Stretching zero-point energy of fluoromethanol

Consider the 5 bonds of fluoromethanol (SMILES OCF), with the dihedral F–C–O–H near 70°, leaving out all other motion: 1 is C–F (1.380 Å, a = 2.08 Å⁻¹); 2 is C–O (1.372 Å, a = 2.06 Å⁻¹); 3 is C–H (1.102 Å, a = 1.94 Å⁻¹); 4 is C–H (1.109 Å, a = 1.98 Å⁻¹); 5 is O–H (0.968 Å, a = 2.35 Å⁻¹). With Δrᵢ a bond's extension and aᵢ its Morse parameter, let xᵢ = aᵢΔrᵢ ∈ ℝ, pᵢ = −i∂/∂xᵢ and yᵢ = 1 − exp(−xᵢ). Wilson's kinetic matrix and B3LYP/def2-SVP force constants, rounded and without couplings under 0.4%, give symmetric matrices g and f. In cm⁻¹, H = p·gp + y·fy, with

p·gp = 9.92p₁² + 10.4p₂² + 68.2p₃² + 71.1p₄² + 98.2p₅² − 4.4p₁p₂ − 3.6p₁p₃ − 3.3(p₁p₄ + p₂p₃ + p₂p₅) − 4.5p₂p₄ − 3.7p₃p₄,
y·fy = 31700y₁² + 38200y₂² + 35300y₃² + 32100y₄² + 37100y₅² + 9700y₁y₂ + 2700y₁y₃ + 3100(y₁y₄ + y₂y₄) − 310y₁y₅ + 2600y₂y₃ + 680y₃y₄ − 330y₃y₅.

Bound its lowest eigenvalue E. All claims are about this model, not about experiment.

Bounds, including any figure marked "at least", are rounded outwards (lower ones down, upper ones up); within lower bounds, ε and d·η/2 are rounded up, and the bonds' energies down. The percentages below come from the printed numbers.

Uncoupled, each bond would be a Morse oscillator with energy √(gᵢᵢfᵢᵢ) − gᵢᵢ/4, in all 558.291 + 627.702 + 1534.549 + 1492.957 + 1884.172 = 6097.671. Since |2gᵢⱼpᵢpⱼ| ≤ ε(gᵢᵢpᵢ² + gⱼⱼpⱼ²) for ε = |gᵢⱼ|/√(gᵢᵢgⱼⱼ), and likewise for f, paying for the cross terms leaves the shares (0.65, 0.586, 0.841, 0.827, 0.948) of the gᵢᵢ and (0.765, 0.779, 0.907, 0.895, 0.99) of the fᵢᵢ. So E ≥ 393.82 + 424.33 + 1340.79 + 1285.02 + 1825.84 = 5269.8, and with one quantum in bond 1 the next level is at least 6047.77.

Completing a square with any vector field F(x) gives p·gp ≥ div F − F·g⁻¹F. Take F = N(y − η) for a matrix N with diagonal d, so that div F = Σdᵢ(1 − yᵢ), and put η = f⁻¹d/2. What remains is a quadratic form, and

E ≥ tr N − d·η/2 whenever f − Nᵀg⁻¹N ⪰ 0.

For N = diag(488.7, 522.2, 1485.5, 1447.4, 1867.8) that matrix has the pivots 6070, 9870, 2080, 1040, 3.21, and E ≥ 5811.6 − 57.19. The choice N = √(gf) makes the matrix vanish. Its trace is half the sum of the harmonic frequencies 1077.1, 1250.4, 3006.6, 3108.4, 3818.1, which before their rounding is at least 6130.33. It has d = (546.66, 616.44, 1550.00, 1508.67, 1908.56) and η = (0.00586, 0.00567, 0.0214, 0.0227, 0.0258), whose unrounded values give d·η/2 ≤ 61.75.

From above, take the product of exp(−bᵢ(1 − mᵢ)xᵢ + bᵢyᵢ), with b = (56.53, 60.61, 22.75, 21.25, 19.44) and means ⟨y⟩ = m = (0.00606, 0.00583, 0.0214, 0.0227, 0.0258). Its energy is 3019.36 (kinetic) + 3018.95 (variances) + 61.82 (m·fm). Ritz's method multiplies it by polynomials in y. Each distance below is to the best opposite bound, 6068.58 or 6068.71, relative to the anharmonic correction 61.75.

method | bound | distance | time
N diagonal | ≥ 5754.41 | 509% | 30 ms
N on bonds that meet (19 entries) | ≥ 6060.7 | 13% | 40 ms
N full (25 entries) | ≥ 6068.58 | 0.21% | 20 ms
degree 0 (1 function) | ≤ 6100.2 | 51% | 40 ms
degree 2 (21 functions) | ≤ 6069.8 | 2.0% | 40 ms
degree 4 (126 functions) | ≤ 6068.75 | 0.28% | 60 ms
degree 6 (462 functions) | ≤ 6068.71 | 0.21% | 50 ms
degree 8 (1287 functions) | ≤ 6068.71 | 0.21% | 70 ms

Temple's inequality cannot start, since 6047.77 is 20.9 below the trial energy. So 6068.58 ≤ E ≤ 6068.71 for fluoromethanol, and the uncoupled value is too high by at least 28.

Forcing some entries of N to zero, and maximizing its trace again, shows what the 5 kinds of pair with the largest |NᵢⱼNⱼᵢ| are worth; the loss is the fall in the lower bound. Couplings are relative to the geometric mean of the diagonal, and the correlation of the y's is the Ritz state's.

pairs | bonds | in g | in f | correlation | loss
(1,2) | C–F, C–O | −0.217 | 0.139 | −0.178 | 53
(2,5) | C–O, O–H | −0.052 | 0 | −0.023 | 41
(1,4) | C–F, C–H | −0.062 | 0.049 | −0.047 | 12
(1,3) | C–F, C–H | −0.069 | 0.040 | −0.046 | 24
(3,4) | C–H, C–H | −0.027 | 0.010 | −0.017 | 26

For other masses, recalculate the full N, and the Ritz value at degree 8 with b and m adapted to the new g. A deuteron on bond 3 makes g₃₃ = 36.75 and 5661.24 ≤ E ≤ 5661.38. A deuteron on bond 4 makes g₄₄ = 38.34 and 5672.21 ≤ E ≤ 5672.35. A deuteron on bond 5 makes g₅₅ = 52.05 and 5560.60 ≤ E ≤ 5560.74. In this model deuterium therefore prefers bond 5 (O–H), by at least 100 cm⁻¹.

Gaps and ratios use the printed bounds unless stated. Intermediate decimals and uncertified values are each rounded from full precision. The final lower bound is that of the full N, kept to eight decimals.